The saturation field of a Heisenberg magnet on a strip of four triangles

Site i has spin sᵢ and spin vector Sᵢ (ħ = 1). When −BΣᵢ Sᵢᶻ is added, the fully polarized state is a ground state exactly when B ≥ B*. Enclose B* for
  (a) H = 2S₁·S₂ + 2S₁·S₃ + S₂·S₃ + S₂·S₄ + S₃·S₄ + S₃·S₅ + S₄·S₅ + 2S₄·S₆ + 2S₅·S₆, with all spins 1/2
  (b) H = S₁·S₂ + S₁·S₃ + S₂·S₃ + S₂·S₄ + S₃·S₄ + S₃·S₅ + S₄·S₅ + S₄·S₆ + S₅·S₆, with spin 1 on sites 1 and 6; 1/2 on sites 2, 3, 4 and 5
  (c) H = S₁·S₂ + S₁·S₃ + S₂·S₃ + S₂·S₄ + S₃·S₄ + S₃·S₅ + S₄·S₅ + S₄·S₆ + S₅·S₆, with all spins 3/2

Bounds are rounded outwards (lower ones down, upper ones up). Percentages come from the rounded numbers as printed.

(a) Put nᵢ = sᵢ − Sᵢᶻ ≥ 0 and let J be the couplings. Counted from the polarized state, the energy is Σ Jnᵢnⱼ + Σ (B − Σⱼ Jsⱼ)nᵢ plus the transverse exchange. With |A|² = A†A, that exchange is the cross part of W/2, where
  W = |2S₁⁺ + S₂⁺ + S₃⁺|² + (1/3)|3S₂⁺ + S₄⁺|² + (1/2)|2S₃⁺ + S₄⁺ + S₅⁺|² + |S₄⁺ + S₅⁺ + 2S₆⁺|² + (1/10)|−S₄⁺ + 5S₅⁺|² + (16/15)|S₄⁺|².
The rest of W is Σ κᵢSᵢ⁻Sᵢ⁺, and Sᵢ⁻Sᵢ⁺ = nᵢ(2sᵢ + 1 − nᵢ) ≤ 2sᵢnᵢ. Both W and Σ Jnᵢnⱼ are nonnegative and can be dropped. So no number of flips lowers the energy once B ≥ Σⱼ Jsⱼ + κᵢsᵢ at every site:
site | Σⱼ Jsⱼ | κᵢ | field
1 | 2 | 4 | 4
2 | 2 | 1 + 3 = 4 | 4
3 | 5/2 | 1 + 2 = 3 | 4
4 | 5/2 | 1/3 + 1/2 + 1 + 1/10 + 16/15 = 3 | 4
5 | 2 | 1/2 + 1 + 5/2 = 4 | 4
6 | 2 | 4 | 4
So B* ≤ 4.

One magnon, made by Σ uᵢSᵢ⁻, lowers the energy if B < Σ Jsᵢsⱼ(uᵢ − uⱼ)²/Σ sᵢuᵢ². With u = (−3, 2, 4, −4, −2, 3),
  B* ≥ [5² + 7² + (1/2)·2² + (1/2)·6² + (1/4)·8²]/[3² + 2² + 4²] = 110/29 ≥ 3.7931.

Hence 3.7931 ≤ B* ≤ 4, a gap of 5.5% of the lower bound. Numerically (uncertified) B* ≈ 3.8019, so the upper bound has 96% of the slack.

(b) Now
  W = (1/10)|5S₁⁺ + 2S₂⁺ + 2S₃⁺|² + (1/10)|2S₄⁺ + 2S₅⁺ + 5S₆⁺|² + (1/65)|13S₂⁺ + 3S₃⁺ + 5S₄⁺|² + (1/65)|5S₃⁺ + 3S₄⁺ + 13S₅⁺|² + (7/26)|2S₃⁺ + S₄⁺|² + (21/26)|S₄⁺|².
It is enough that B reach these fields:
site | Σⱼ Jsⱼ | κᵢ | field
1 | 1 | 5/2 | 7/2
2 | 2 | 2/5 + 13/5 = 3 | 7/2
3 | 5/2 | 2/5 + 9/65 + 5/13 + 14/13 = 2 | 7/2
4 | 5/2 | 2/5 + 5/13 + 9/65 + 7/26 + 21/26 = 2 | 7/2
5 | 2 | 2/5 + 13/5 = 3 | 7/2
6 | 1 | 5/2 | 7/2
So B* ≤ 7/2.

With u = (−1, 1, 4, −4, −1, 1),
  B* ≥ [2² + (3/2)·5² + (1/2)·3² + (1/4)·8²]/[3·1² + 4²] = 62/19 ≥ 3.2631.

Hence 3.2631 ≤ B* ≤ 3.5, a gap of 7.3% of the lower bound. Numerically B* ≈ 3.2670, so the upper bound has 98% of the slack.

(c) Now
  W = (1/14)|7S₁⁺ + 2S₂⁺ + 2S₃⁺|² + (1/14)|2S₄⁺ + 2S₅⁺ + 7S₆⁺|² + (1/434)|31S₂⁺ + 10S₃⁺ + 14S₄⁺|² + (1/434)|14S₃⁺ + 10S₄⁺ + 31S₅⁺|² + (11/186)|3S₃⁺ + 2S₄⁺|² + (55/186)|S₄⁺|².
It is enough that B reach these fields:
site | Σⱼ Jsⱼ | κᵢ | field
1 | 3 | 7/2 | 33/4
2 | 9/2 | 2/7 + 31/14 = 5/2 | 33/4
3 | 6 | 2/7 + 50/217 + 14/31 + 33/62 = 3/2 | 33/4
4 | 6 | 2/7 + 14/31 + 50/217 + 22/93 + 55/186 = 3/2 | 33/4
5 | 9/2 | 2/7 + 31/14 = 5/2 | 33/4
6 | 3 | 7/2 | 33/4
So B* ≤ 33/4.

With u = (−2, 1, 6, −6, −1, 2),
  B* ≥ [(9/2)·3² + (9/2)·8² + (9/2)·5² + (9/2)·7² + (9/4)·12²]/[3·2² + 3·1² + 3·6²] = 657/82 ≥ 8.0121.

Hence 8.0121 ≤ B* ≤ 8.25, a gap of 3.0% of the lower bound. Numerically B* ≈ 8.0144, so the upper bound has over 99% of the slack.